Barta's bound for the XXZ model on a 13-site fragment of the face-centred cubic lattice

For 13 spins 1/2, H = Σ (−SᵢˣSⱼˣ − SᵢʸSⱼʸ − 0.5 SᵢᶻSⱼᶻ) over 26 bonds: 1–3, 1–5, 1–6, 1–9, 2–4, 2–6, 2–7, 2–10, 3–5, 3–8, 3–9, 4–7, 4–10, 4–11, 5–8, 5–9, 6–9, 6–10, 6–13, 7–10, 7–11, 9–12, 9–13, 10–12, 10–13, 12–13. Bound the lowest energy E with total Sᶻ = 1/2, and the step from E to the lowest energy with Sᶻ = 3/2.

Bounds are rounded outwards (lower ones down, upper ones up) unless marked “about”, and the stars' minima are rounded down. Errors and the step's range come from the printed bounds.

Every exchange element is −1/2, though the graph has odd loops, so E ≥ min Hψ/ψ for any ψ > 0 on the 1716 configurations with 6 spins down. If a counts antiparallel bonds, ψ = 1 has Hψ/ψ = −3.25 − 0.25a. As a is at most 20 and averages 26×2×6×7/(13×12) = 14, −8.25 ≤ E ≤ −6.750.

Take ψ = tᵃ with t = 1.05. Exchanging an antiparallel bond's spins adds −½t^(the change in a) to the diagonal energy. The worst configuration at each a:
a | configurations | down spins of the worst | Hψ/ψ
20 | 2 | {3…7,12} | 1.75 − ½(t⁻¹ + 12t⁻² + 3t⁻³ + 4t⁻⁵) ≥ −7.032
19 | 1 | {3…7,13} | 1.5 − ½(t + 14t⁻² + 4t⁻³) ≥ −7.102
18 | 46 | {1,4,7,8,9,13} | 1.25 − ½(5 + 5t⁻¹ + 8t⁻²) ≥ −7.260
17 | 80 | {1,4,7,8,9,12} | 1 − ½(4t + 5 + 8t⁻²) ≥ −7.229
16 | 301 | {3,4,5,7,9,13} | 0.75 − ½(t³ + 2t + 10 + t⁻¹ + 2t⁻²) ≥ −7.263
15 | 398 | {1,3,4,7,9,12} | 0.5 − ½(2t³ + 2t² + 2t + 7 + 2t⁻²) ≥ −7.218
14 | 234 | {1,2,6,8,10,12} | 0.25 − ½(t³ + 4t² + 2t + 6 + t⁻¹) ≥ −7.061
13 | 314 | {2,3,4,8,10,12} | −½(3t³ + 5t² + t + 4) ≥ −7.018
12 | 130 | {6,8,9,11,12,13} | −0.25 − ½(t⁴ + 2t³ + 5t² + 2t + 2) ≥ −6.822
11 | 93 | {2,4,6,8,10,13} | −0.5 − ½(2t⁵ + t⁴ + t³ + 5t² + t + 1) ≥ −6.745
10 | 56 | {2,6,8,10,12,13} | −0.75 − ½(t⁵ + 3t⁴ + 2t³ + 4t²) ≥ −6.575
9 | 28 | {2,4,7,8,10,12} | −1 − ½(3t⁵ + t⁴ + 4t² + t) ≥ −6.253
8 | 19 | {1,6,9,10,12,13} | −1.25 − ½(t⁵ + 4t⁴ + 3t²) ≥ −5.973
7 | 6 | {1,3,5,6,9,13} | −1.5 − ½(3t⁵ + t⁴ + 2t² + t) ≥ −5.650
6 | 4 | {1,3,5,8,9,11} | −1.75 − ½(t⁵ + t⁴ + 2t³ + 2t²) ≥ −5.257
5 | 4 | {1,3,5,8,9,12} | −2 − ½(3t⁵ + t⁴ + t) ≥ −5.048
So E ≥ −7.263. Raising t worsens the row a = 16, and lowering it a = 18. Numerically, those values of a hold 25% and 5.2% of the true state's weight.

For comparison, a star of d bonds with Sᶻ = m has its lowest level at −Δ/4 − ½√((d+1)²/4 + (Δ² − 1)m²) if |m| ≤ (d − 1)/2, where Δ = −0.5 is the zz coupling. Its polarized states, at Δd/4, lie higher. H is half the sum of the stars of 2, 3, 4, 5 and 6 bonds around every site, with the minima 0.125 − ½√(1.5² − 0.75×0.5²), 0.125 − 4/4, 0.125 − ½√(2.5² − 0.75×0.5²), 0.125 − 6/4 and 0.125 − ½√(3.5² − 0.75×0.5²), so E ≥ ½(−2×0.594 − 0.875 − 7×1.107 − 1.375 − 2×1.612) = −7.2055.

The eigenvector certifies −6.89685 ≤ E ≤ −6.89684. Barta's and Rayleigh's bounds, each optimized, with parameters counted after symmetry and errors relative to that upper end:
  tᵃ (1 parameter): −7.262 (5.3%) and −6.849 (0.69%)
  a factor per bond and site (17 parameters): −7.118 (3.2%) and −6.869 (0.40%)
  + pairs at distance 2 (28 parameters, 0.2 s): −6.930 (0.48%) and −6.89669 (0.0022%)
  + all pairs (31 parameters, 0.2 s): −6.916 (0.28%) and −6.89677 (0.0010%)
Rayleigh's best t is about 1.093, and at its unrounded value Barta's bound is about −7.5.

With 5 spins down, such functions give [−6.749, −6.72855]. So by them alone the step lies between −6.749 + 6.89677 = 0.14777 and −6.72855 + 6.916 = 0.18745. That sector's eigenvector certifies [−6.72862, −6.72861], and the two eigenvectors narrow the difference to [0.16822, 0.16824].